Density-matrix bounds for NaBH₂ as the orbital space grows

The model geometry is planar C2v, with these bond lengths in Å: Na–B 2.49; each B–H 1.22. Angle: H1–B–H2 112°. H(M) is the Coulomb Hamiltonian of 6 electrons in the 3 highest filled orbitals of restricted Hartree–Fock/def2-SVP and the first M − 3 of their MP2 natural virtual orbitals, with 6 inner orbitals (4 a₁, 1 b₁, 1 b₂) kept full. This finite model is defined by its integrals in double precision, and its lower bounds say nothing about the continuum.

Orbitals (C2v labels; main atomic weights; outer means beyond the valence shells):
1 (a₁): σ(B–H); H 1s 48%, B 2s 45%
2 (b₂): σ(B–H); H 1s 51%, B 2p 49%
3 (a₁): σ(Na–B); B 2p 58%, Na 3s 24%
4 (a₁): σ*(Na–B); Na 3s 55%, B 2p 17%, non-valence 15%
5 (b₂): σ*(B–H); B 2p 49%, H 1s 47%
6 (b₁): B 2pπ
7 (a₁): σ*(B–H); H 1s 45%, B 2s 31%
8 (b₂): outer B p
9 (a₁), 10 (b₁): outer
11 (a₂): outer B d
12 (a₁): outer
13 (b₂): outer H s
14 (b₂): outer H p
15 (a₁): outer

E(M) is its lowest singlet eigenvalue, in millihartree (mEh) from the Hartree–Fock determinant Φ, at −187.5346 hartree. How tight are the lower bounds at M = 4, 5, 6, 8, 10, 13 and 15, and does a bound for one space hold in the next?

Energy bounds are rounded outwards (lower ones down, upper ones up), and the tabulated MP2, CCSD and CCSD(T) energies towards E. The gaps and percentages that follow come from the printed numbers, and are rounded up where marked ≤.

⟨H⟩ is linear in the one- and two-electron density matrices (the moments), so its minimum under conditions that every state obeys is a lower bound, here certified in interval arithmetic. The minimizing moments are called the optimum. With annihilators a, occupations n = a†a and their total N, ⟨B†B⟩ ≥ 0 for any linear combination B of monomials aa (D), a†a† (Q) or a†a (G). For aaa (T1) or a†aa (T2), the three-electron terms cancel in ⟨B†B + BB†⟩ ≥ 0. The moments are spin-invariant, and obey the sum rules ⟨X(N − 6)⟩ = ⟨XS_z⟩ = 0 for X = 1 or a†a.

The MP2 occupations of orbitals 4 to 15 are 0.025, 0.014, 0.012, 0.011, 0.0087, 0.0062, 0.0042, 0.0035, 0.0034, 0.0018, 0.0015, 0.0013. Full CI gives the trial states Ψ, which are numerically exact.
M | determinants | totally symmetric singlet functions | distinct moments | E ≤
4 | C(4,3)² = 16 | 7 | 53 | −15.9117
5 | C(5,3)² = 100 | 28 | 106 | −27.5508
6 | C(6,3)² = 400 | 56 | 135 | −36.5177
8 | C(8,3)² = 3,136 | 358 | 403 | −64.330
10 | C(10,3)² = 14,400 | 1,338 | 821 | −80.063
13 | C(13,3)² = 81,796 | 6,746 | 2,102 | −102.23
15 | C(15,3)² = 207,025 | 16,683 | 3,795 | −108.66

Lower bounds, each with its gap over the correlation energy −E(M) and its seconds (– was not run):
M | DQ | DQG | DQG+T1 | DQG+T1+T2
4 | −15.9118 (≤ 0.00063%, 0.01) | −15.9118 (≤ 0.00063%, 0.02) | −15.9118 (≤ 0.00063%, 0.02) | −15.9118 (≤ 0.00063%, 0.04)
5 | −60.1 (118%, 0.01) | −29.043 (5.4%, 0.03) | −27.6962 (0.53%, 0.04) | −27.5525 (0.0062%, 0.1)
6 | −85.3 (134%, 0.02) | −40.11 (9.8%, 0.04) | −37.862 (3.7%, 0.06) | −36.5629 (0.12%, 0.2)
8 | −249.5 (288%, 0.05) | −77.39 (20%, 0.1) | −70.64 (9.8%, 0.3) | −64.621 (0.45%, 1.8)
10 | −370 (362%, 0.3) | −96.37 (20%, 0.4) | −92.12 (15%, 1.3) | −80.529 (0.58%, 9.2)
13 | −444 (334%, 2.6) | −118.40 (16%, 3.4) | −116.14 (14%, 8.6) | –
15 | −466 (329%, 14) | −124.34 (14%, 15) | – | –
At M = 4 there are only two holes, for which Q is exact.

At M = 5 (moments are uncertified), the DQG optimum violates T1, for example on orbitals 2 [σ(B–H)], 3 [σ(Na–B)], 4 [σ*(Na–B)] and 5 [σ*(B–H)]. Take B₁ = a₅↑a₄↓a₄↑, B₂ = a₅↑a₃↓a₃↑ and B₃ = a₅↑a₂↓a₂↑ (braces are anticommutators).
rounded mean of | Ψ | DQG
{B₁†, B₁} = n₄↑n₄↓n₅↑ + (1−n₄↑)(1−n₄↓)(1−n₅↑) = 1 − n₄↑ − n₄↓ − n₅↑ + n₄↑n₄↓ + n₄↑n₅↑ + n₄↓n₅↑ | 0.9673 | 0.9702
{B₂†, B₂} = n₃↑n₃↓n₅↑ + (1−n₃↑)(1−n₃↓)(1−n₅↑) | 0.0264 | 0.0261
{B₃†, B₃} = n₂↑n₂↓n₅↑ + (1−n₂↑)(1−n₂↓)(1−n₅↑) | 0.0017 | 0.0001
{B₁†, B₂} = [n₅↑ + (1−n₅↑)]a†₄↑a†₄↓a₃↓a₃↑ = a†₄↑a†₄↓a₃↓a₃↑ | −0.1466 | −0.1485
{B₁†, B₃} = [n₅↑ + (1−n₅↑)]a†₄↑a†₄↓a₂↓a₂↑ = a†₄↑a†₄↓a₂↓a₂↑ | −0.0043 | 0.0228
{B₂†, B₃} = [n₅↑ + (1−n₅↑)]a†₃↑a†₃↓a₂↓a₂↑ = a†₃↑a†₃↓a₂↓a₂↑ | 0.0026 | −0.0008
For B = B₁ + 4B₂ − 8B₃, the last column gives ⟨B†B + BB†⟩ = 0.9702 + 16×0.0261 + 64×0.0001 − 8×0.1485 − 16×0.0228 + 64×0.0008 = −0.1074, against 0.2281 in Ψ. Alone, this 3×3 block gives E ≥ −28.823, closing 15% of the gap.

At M = 5, the DQG optimum violates T2, for example on orbitals 2 [σ(B–H)], 3 [σ(Na–B)] and 5 [σ*(B–H)]. Take B₁ = a†₅↓a₃↓a₂↑ and B₂ = a†₃↑a₅↑a₂↑.
rounded mean of | Ψ | DQG
{B₁†, B₁} = n₂↑n₃↓(1−n₅↓) + (1−n₂↑)(1−n₃↓)n₅↓ = n₅↓ + n₂↑n₃↓ − n₂↑n₅↓ − n₃↓n₅↓ | 0.9685 | 0.9706
{B₂†, B₂} = n₂↑(1−n₃↑)n₅↑ + (1−n₂↑)n₃↑(1−n₅↑) | 0.0016 | 0.0007
{B₁†, B₂} = [n₂↑ + (1−n₂↑)]a†₃↑a†₃↓a₅↓a₅↑ = a†₃↑a†₃↓a₅↓a₅↑ | −0.0333 | −0.0413
In the last column the cross term's size exceeds the Cauchy–Schwarz limit √(0.9706×0.0007) = 0.0261. For B = B₁ + 16B₂, ⟨B†B + BB†⟩ = 0.9706 + 256×0.0007 − 32×0.0413 = −0.1718, against 0.3125 in Ψ. Alone, this 2×2 block gives E ≥ −28.928, closing 7.7% of the gap.

At M = 6, the DQG optimum violates T1, for example on orbitals 1, 2 [σ(B–H)], 4 [σ*(Na–B)], 5 [σ*(B–H)] and 6 [B 2pπ]. Take B₁ = a₆↓a₄↑a₂↑ and B₂ = a₆↓a₅↑a₁↑.
rounded mean of | Ψ | DQG
{B₁†, B₁} = n₂↑n₄↑n₆↓ + (1−n₂↑)(1−n₄↑)(1−n₆↓) = 1 − n₂↑ − n₄↑ − n₆↓ + n₂↑n₄↑ + n₂↑n₆↓ + n₄↑n₆↓ | 0.0047 | 0.0034
{B₂†, B₂} = n₁↑n₅↑n₆↓ + (1−n₁↑)(1−n₅↑)(1−n₆↓) | 0.0011 | 0.0004
{B₁†, B₂} = [n₆↓ + (1−n₆↓)]a†₂↑a†₄↑a₅↑a₁↑ = a†₂↑a†₄↑a₅↑a₁↑ | −0.0018 | −0.0025
In the last column the cross term's size exceeds the Cauchy–Schwarz limit √(0.0034×0.0004) = 0.0012. For B = B₁ + 2B₂, ⟨B†B + BB†⟩ = 0.0034 + 4×0.0004 − 4×0.0025 = −0.0050, against 0.0019 in Ψ. Alone, this 2×2 block gives E ≥ −40.04, closing 1.9% of the gap.

At M = 6, the DQG optimum violates T2, for example on orbitals 2 [σ(B–H)], 5 [σ*(B–H)] and 6 [B 2pπ]. Take B₁ = a†₅↓a₆↓a₂↑ and B₂ = a†₆↑a₅↑a₂↑.
rounded mean of | Ψ | DQG
{B₁†, B₁} = n₂↑(1−n₅↓)n₆↓ + (1−n₂↑)n₅↓(1−n₆↓) = n₅↓ − n₂↑n₅↓ + n₂↑n₆↓ − n₅↓n₆↓ | 0.0212 | 0.0197
{B₂†, B₂} = n₂↑n₅↑(1−n₆↑) + (1−n₂↑)(1−n₅↑)n₆↑ | 0.0019 | −0.0001
{B₁†, B₂} = [n₂↑ + (1−n₂↑)]a†₆↑a†₆↓a₅↓a₅↑ = a†₆↑a†₆↓a₅↓a₅↑ | 0.0052 | 0.0069
The last column's −0.0001 for B₂ is already impossible, and the cross term makes it worse. For B = B₁ − 2B₂, ⟨B†B + BB†⟩ = 0.0197 − 4×0.0001 − 4×0.0069 = −0.0083, against 0.0080 in Ψ. Alone, this 2×2 block gives E ≥ −39.91, closing 5.6% of the gap.

The best bounds enclose the fall in E at each step. The last two columns name the first trial state that lies below the smaller space's lower bound.
step | at least | at most | undercuts DQG | undercuts DQ
4 → 5 | −15.9118 − (−27.5508) = 11.639 | −15.9117 − (−27.5525) = 11.6408 | M = 5 | M = 5
5 → 6 | −27.5525 − (−36.5177) = 8.9652 | −27.5508 − (−36.5629) = 9.0121 | M = 6 | M = 8
6 → 8 | −36.5629 − (−64.330) = 27.7671 | −36.5177 − (−64.621) = 28.1033 | M = 8 | M = 13
8 → 10 | −64.621 − (−80.063) = 15.442 | −64.330 − (−80.529) = 16.199 | M = 10 | none here
10 → 13 | −80.529 − (−102.23) = 21.701 | −80.063 − (−116.14) = 36.077 | M = 13 | none here
13 → 15 | −116.14 − (−108.66) = −7.48, but 0 since the spaces are nested | −102.23 − (−124.34) = 22.11 | none here | none here
So a bound does not carry over: the best one for M = 4, 5, 6, 8 or 10 is provably false in the next space.

Floating-point approximations, and the side of E(M) on which the bounds put them:
M | MP2 | CCSD | CCSD(T)
4 | −9.0 above | −15.9118 undecided | −15.9118 undecided
5 | −18.8 above | −27.447 above | −27.510 above
6 | −23.9 above | −36.372 above | −36.450 above
8 | −45.7 above | −63.86 above | −64.12 above
10 | −59.8 above | −79.34 above | −79.78 above
13 | −77.6 above | −101.02 above | −101.88 above
15 | −82.4 above | −107.03 above | −108.25 above
With all 30 virtual orbitals, MP2 gives −95.4.